A sum of squares for a compass model on an infinite decorated chain of three sites per cell

Each site has a spin ½ with Pauli matrices X, Y, Z, and a string is a product of these. H is the sum of h over all shifts of the site numbers by multiples of 3. Enclose the ground-state energy per cell, e₀, for
  (a) h = 3X₁X₃ + Z₁Z₄ − Y₁Y₅ + 3Z₂Z₃
  (b) h = 2Z₁Z₃ + Y₁Y₄ + X₁X₅ + Y₂Y₃

Bounds are rounded outwards (lower ones down, upper ones up). Unless stated otherwise, percentages come from the rounded numbers as printed.

(a) Giving each term its own lowest eigenvalue, e₀ ≥ −8. The aim is to write the energy as a constant plus squares A†A, whose means cannot be negative. H is unchanged by shifts. Average the ground state over them, and write ≃ between operators that then have equal means. In A†A, two strings with real coefficients leave a cross term only if they commute, and a relative factor i reverses that. Take
  A₁ = 10 + 6X₁X₃ + 9Z₂Z₃
    A₁² = 217 + 120X₁X₃ + 180Z₂Z₃
  A₂ = 3 − 5Y₁Y₅ + 3iZ₁X₃Y₅ − 3iX₁Z₄Y₅
    A₂†A₂ = 52 − 30Y₁Y₅ + 30X₁X₃ + 30Z₁Z₄
Let W = A₁² + 2A₂†A₂, and compare it with the energy term by term:
operator | coefficient in W | in 60h
X₁X₃ | 120 + 2·30 = 180 | 180
Z₁Z₄ | 2·30 = 60 | 60
Y₁Y₅ | 2·(−30) = −60 | −60
Z₂Z₃ | 180 | 180
1 | 217 + 2·52 = 321 | 0
So 60h ≃ W − 321. As ⟨W⟩ ≥ 0, e₀ ≥ −5.35.

For an upper bound, start from the uniform mixture with Z₂Z₃ = Z₁Z₄ = −1, repeated every three sites. With c = cos θ and s = sin θ, U = exp(iθG/2) has U†PU = cP + i·sPG if P anticommutes with G. Apply U, with all its repeats, for
  G = X₁Z₂Y₃, c₁ = 4/5, s₁ = −3/5
Only products of the fixed strings have nonzero means in the starting state, so ⟨X₁X₃⟩ = s₁ = −3/5, ⟨Z₁Z₄⟩ = −c₁² = −16/25, ⟨Y₁Y₅⟩ = 0, ⟨Z₂Z₃⟩ = −c₁ = −4/5. This gives ⟨h⟩ = 3·(−3/5) − 16/25 + 3·(−4/5) = −4.84.

Hence −5.35 ≤ e₀ ≤ −4.84, a gap of 11% of the trial energy's depth below the spectrum's mean (at 0). A ring of 12 sites gives −5.059 (uncertified). Of the unrounded lower bound's slack in that ring, in shares rounded to add up, the squares in turn hold 20%, 80%.

(b) Term by term, e₀ ≥ −5. Average as before. Take
  A₁ = 5Z₁Z₃ − 4Y₂Y₃ − 6iZ₁Y₂X₃
    A₁†A₁ = 77 + 60Y₂Y₃ + 48Z₁Z₃
  A₂ = 9 + 6Z₁Z₃ + 5Y₁Y₄ + 5X₁X₅
    A₂² = 167 + 108Z₁Z₃ + 90Y₁Y₄ + 90X₁X₅
Let W = 3A₁†A₁ + 2A₂²:
operator | in W | in 180h
Z₁Z₃ | 3·48 + 2·108 = 360 | 360
Y₁Y₄ | 2·90 = 180 | 180
X₁X₅ | 2·90 = 180 | 180
Y₂Y₃ | 3·60 = 180 | 180
1 | 3·77 + 2·167 = 565 | 0
So 180h ≃ W − 565. Thus e₀ ≥ −113/36 ≥ −3.1389.

For an upper bound, take these blocks side by side (unnormalized, with Z = 1 on ↑), repeated every six sites:
  2|↑↑↑⟩ − i|↑↑↓⟩ + 4i|↑↓↑⟩ + 3|↑↓↓⟩ − 3i|↓↑↑⟩ − 4|↓↑↓⟩ + |↓↓↑⟩ − 2i|↓↓↓⟩ on sites 1, 3 and 5, with ⟨Y₁⟩ = ⟨Z₁Z₃⟩ = −2/3, ⟨Y₃⟩ = 11/15, ⟨Y₅⟩ = −14/15, ⟨X₁X₅⟩ = −1/3
  −i|↑↑↑⟩ − 2|↑↑↓⟩ + 2|↑↓↑⟩ − 4i|↑↓↓⟩ + 4|↓↑↑⟩ − 3i|↓↑↓⟩ + 2i|↓↓↑⟩ + |↓↓↓⟩ on sites 4, 6 and 8, with ⟨Y₄⟩ = 36/55, ⟨Y₆⟩ = 42/55, ⟨Y₈⟩ = −48/55, ⟨X₄X₈⟩ = −2/5, ⟨Z₄Z₆⟩ = −7/11
A term's mean is the product of its parts' means in the blocks. The terms of h and of its shift by 3 give e₀ ≤ [2·(−2/3) + (−2/3)·(36/55) − 1/3 + (−48/55)·(11/15) + 2·(−7/11) + (36/55)·(−2/3) − 2/5 + (−14/15)·(42/55)]/2 = −4591/1650 ≤ −2.7824.

Hence −3.1389 ≤ e₀ ≤ −2.7824, a gap of 13% of the trial energy's depth below the spectrum's mean (at 0). A ring of 12 sites gives −2.920. The squares hold 24%, 76%.